The quantum defect of the 1s ns series around a charge 6 with an inner particle of mass 4 and charge −2

In atomic units and in the continuum, with a fixed centre, H = p₁²/8 + p₂²/2 − 12/r₁ − 6/r₂ + 2/r₁₂. Write its levels with L = 0 and even parity as −288 + εₙ, for n = 1, 2, …, and bound εₙ.

Final and intermediate bounds are rounded outwards (lower ones down, upper ones up), with their coefficients rounded in the safe direction. Gaps come from the printed bounds.

1. Projection. Let P put particle 1 in e^(−48r), at −288. States orthogonal to P lie above −72 − 18 = −90 even without repulsion. As ⟨r₁²⟩ = 1/768 ≤ 0.0361², Pr₁₂P ≤ √(r² + 0.0361²)P, with r = r₂. By Cauchy–Schwarz 1/r₁₂ ≥ P(Pr₁₂P)⁻¹P, so the εₙ lie above the s levels of V = −6/r + 2/√(r² + 0.0361²).

2. Tangents. With y = r/0.0361, the repulsion is 0.0722f(y)/r², where f = y²/√(1 + y²). Its slope y(y² + 2)/(1 + y²)^(3/2) rises until y = √2 and then stays above 1, so f lies above its tangents of slope at most 1, whose coefficients are rounded down here. Each gives a Coulomb potential with a 1/r² term, which is solved by lowering ℓ and n by some δ. The rows include the best of six tangents tried.
At y = 8/15, the line 0.836y − 0.196 gives V ≥ −4.328/r − 0.0142/r², δ = 0.5 − √(0.5² − 0.0284) ≤ 0.0293 and ε₁ ≥ −4.328²/(2·0.9707²) ≥ −9.940.
At y = 3/4, the line 0.984y − 0.288 gives V ≥ −4.032/r − 0.0208/r², δ = 0.5 − √(0.5² − 0.0416) ≤ 0.0435 and ε₁ ≥ −4.032²/(2·0.9565²) ≥ −8.885.
At y² = (√5 − 1)/2, the line y − 0.301 gives V ≥ −4/r − 0.0218/r², δ = 0.5 − √(0.5² − 0.0436) ≤ 0.0457 and ε₁ ≥ −4²/(2·0.9543²) ≥ −8.785.

3. Trial states. The cloud of e^(−48r) has the potential 1/r − (48 + 1/r)e^(−96r) < 1/r. So outer orbitals of charge 4 give εₙ ≤ −8/n², by min–max. For e^(−4r) the exponential term takes off a further 2·(1/13)³·(48 + 52) ≥ 0.091, so ε₁ ≤ −8 − 0.091 = −8.091.

Result: −8.785 ≤ ε₁ ≤ −8.091. Relative to the fully screened binding energy, 8, the gaps are 23.1% (slope 0.836), 9.9% (slope 0.984) and 8.7% (slope 1). Higher up, with the best of these lines each time:
−2.095 ≤ −4²/(2·1.9543²) ≤ ε₂ ≤ −2
−0.917 ≤ −4²/(2·2.9543²) ≤ ε₃ ≤ −8/9 ≤ −0.888
−0.3260 ≤ −4²/(2·4.9543²) ≤ ε₅ ≤ −8/25 = −0.32
−0.020092 ≤ −4²/(2·19.9543²) ≤ ε₂₀ ≤ −1/50 = −0.02
Every member's quantum defect lies between 0 and 0.0457.